Rydberg blockade on an 11-site patch of the maple-leaf lattice, at detuning Δ = 1

11 atoms sit on a triangular grid of spacing 1 (dots are empty):
   1   .   2
 3   4   5   6
   7   8   9
10   .   .  11
A radius of 1.9 blockades 29 pairs. No such pair may be doubly excited. In units of half the Rabi frequency, H = −Σ σˣᵢ − Δk on the allowed configurations, where k counts excited atoms and Δ = 1. Bound the lowest energy E₀.

Bounds, including those on Hψ/ψ, ⟨k⟩ and the cliques' levels, are rounded outwards (lower ones down, upper ones up). Widths come from the printed bounds.

Keeping the blockade only inside the cliques {1,3,4,7}, {2,5,6,9}, {8,10}, {11} enlarges the space, which can only lower the energy. Each clique is then a superatom whose drive grows as √size, with lowest level −(1 + √(1 + 4×4))/2 > −2.562, −(1 + √(1 + 4×2))/2 = −2 and −(1 + √(1 + 4×1))/2 > −1.619, so E₀ ≥ −2×2.562 − 2 − 1.619 = −8.743.

Off-diagonal elements are ≤ 0, so E₀ ≥ min Hψ/ψ for any ψ > 0 (Barta). The N(k) configurations with k excitations leave at most F(k) atoms free to be excited. Take ψ = 0.81ᵏ. Then Hψ/ψ (last column) is lowest for an excited set that leaves the most free:
k | N | such a set | its free atoms | F | −k/0.81 − k − 0.81F ≥
0 | 1 | {} | {1…11} | 11 | −8.91
1 | 11 | {10} | {1,2,4,5,6,9,11} | 7 | −7.91
2 | 26 | {1,10} | {2,6,9,11} | 4 | −7.71
3 | 13 | {1,2,10} | {11} | 1 | −7.52
4 | 1 | {1,2,10,11} | {} | 0 | −8.94
So this ψ gives E₀ ≥ −8.94. From above, ψ = 0.8ᵏ weights the rows by N×0.64ᵏ ≈ 1, 7.04, 10.6, 3.41, 0.168. The unrounded weights give ⟨k⟩ ≥ 1.762, so E₀ ≤ −(1 + 2/0.8)⟨k⟩ ≤ −6.16.

Now let ψ be any function of k. Barta gives E₀ ≥ −7.8 if every ratio r(k) = ψ(k+1)/ψ(k) has F(k)r(k) ≤ 7.8 − k − k/r(k−1). Rounding each down:
  r(0) = 7.8/11 → 0.70909
  r(1) = (7.8 − 1 − 1/0.70909)/7 → 0.76996
  r(2) = (7.8 − 2 − 2/0.76996)/4 → 0.80061
  r(3) = (7.8 − 3 − 3/0.80061)/1 → 1.05285
and finally 7.8 − 4 − 4/1.05285 ≈ 0.00079 ≥ 0. This is a tridiagonal eigenproblem with squared off-diagonals (k+1)F(k) = 11, 14, 12, 4. Rayleigh's upper bound replaces F(k) by its mean (k+1)N(k+1)/N(k), giving 11, 2²×26/11 ≈ 9.45, 3²×13/26 ≈ 4.50, 4²×1/13 ≈ 1.23.

Or each excited atom brings its own factor:
atoms | neighbours | factor | true occupation ≈
10, 11 | 10: {3,7,8} | 1.14 | 0.58
1, 2 | 1: {3,4,5,7} | 1.07 | 0.51
3, 6 | 3: {1,4,7,8,10} | 0.53 | 0.03
7, 9 | 7: {1,3,4,5,8,10} | 0.36 | 0.02
4, 5 | 4: {1,2,3,5,7,8,9} | 0.53 | 0.03
8 | 8: {3…7,9,10,11} | 0.36 | 0.02
Of the 52 configurations, none is worse than the first of these three:
  {4,6,10} excited, none free: −3 − 2/0.53 − 1/1.14 ≥ −7.651
  {1,2,8} excited, none free: −3 − 2/1.07 − 1/0.36 ≥ −7.647
  {1,2,10,11} excited, none free: −4 − 2/1.07 − 2/1.14 ≥ −7.624
So E₀ ≥ −7.651, against −8.94 with one factor.

Barta's and Rayleigh's bounds, each optimized separately, with parameters counted after symmetry and widths relative to the 2.8166 that driving provably gains below −4:
  ψ(k), from the two tridiagonal eigenvalues (4 parameters): [−7.8000, −6.2954], 53%
  a factor per excited atom (6 parameters): [−7.6258, −6.7874], 30%
  × a function of k (9 parameters): [−7.1449, −6.8032], 12%
  × a factor per free atom (14 parameters): [−6.8663, −6.8156], 1.8%
  × pair factors at distance 2 in the blockade graph (25 parameters): [−6.8193, −6.8166], 0.096%
  eigenvector (all 52 configurations): [−6.8167, −6.8166]

Eigenvectors also give E₀ ≥ −6.2592 at Δ = 0.75 and −7.4496 at 1.25. By concavity in Δ, the ground state's ⟨k⟩ lies between 4(6.8166 − 6.2592) = 2.2296 and 4(7.4496 − 6.8166) = 2.532.